Proving the ground-state spin of a seven-site cluster with 11 bonds as a site energy varies

The seven sites have one orbital each, and the 11 bonds are 1–2–3–4–5–6, 1–4, 1–5, 1–6, 2–4, 2–5 and 3–7. The Hamiltonian is H = −t Σ hᵢⱼ + U Σ nᵢ↑nᵢ↓, where hᵢⱼ = Σσ (c†ᵢσ cⱼσ + h.c.) hops along a bond. Here t = −1 and U = 4, so energies are in units of |t|.

Let H(λ) be this Hamiltonian with the energy of sites 2 and 4 lowered by λ. E(S) is the finite model's lowest energy with four electrons and total spin S. Which spin is lowest at each point of 0 ≤ λ ≤ 1.5?

Lower bounds are rounded down, intervals where the spin is proved are rounded inwards, and those that contain a crossing outwards. Percentages come from the printed intervals.

Values on a grid prove nothing in between, but each E is a minimum of functions linear in λ, and so is concave. It therefore lies above the chord through any two lower bounds, between their points, and below the straight line ⟨H(λ)⟩ of any one trial state, whose slope is that state's occupation of the shifted sites, with a minus sign. The lower bounds below come from verified Cholesky factorizations (the numbers of multiplets are 196 for S = 0 and 210 for S = 1; 0.2 s in all), and the lines from the lowest state at each point, rounded upwards.

λ | E(0) ≥ | line above E(0) | E(1) ≥ | line above E(1) | other spins ≥
0 | −5.2596 | −5.2595 − 1.5131λ | −5.3176 | −5.3175 − 1.4257λ | −5.0982
0.5 | −6.0354 | −5.24 − 1.5907λ | −6.0512 | −5.2963 − 1.5096λ | −5.7692
0.7 | −6.3567 | −5.2209 − 1.6224λ | −6.3567 | −5.2752 − 1.5448λ | −6.0460
0.8 | −6.5198 | −5.209 − 1.6383λ | −6.5120 | −5.2618 − 1.5626λ | −6.1864
1.5 | −7.7058 | −5.0807 − 1.75λ | −7.6500 | −5.1165 − 1.6889λ | −7.2052

The lines above E(0) from λ = 0.8 and 1.5 meet at λ ≈ 1.1486, at a height of −7.0908. The nearest rival chord, under E(1), is at −7.0787 there and clears both ends too, so S = 0 on that whole interval. Between λ = 0.5 and 0.7, the chord under E(0) minus the line −5.2963 − 1.5096λ above E(1) goes from 0.0157 to −0.00368, which gives S = 1 from 0.5 up to 0.662. The points were chosen one at a time, each near the middle of a long stretch that was still open. Using every interval's chords and the lines from its two ends, they decide this much:

point added | proved | share of the range left open
0 and 1.5 | S = 1 on (0, 0.28); S = 0 on (1.22, 1.5) | 63%
0.8 | S = 1 on (0, 0.38); S = 0 on (0.75, 1.5) | 25%
0.5 | S = 1 on (0, 0.64); S = 0 on (0.73, 1.5) | 6.0%
0.7 | S = 1 on (0, 0.6977); S = 0 on (0.7018, 1.5) | 0.27%

The triplet and the singlet cross somewhere in 0.6977 ≤ λ ≤ 0.7018. At λ = 0.7 their lines' slopes are −1.5448 and −1.6224, so raising λ favours the singlet.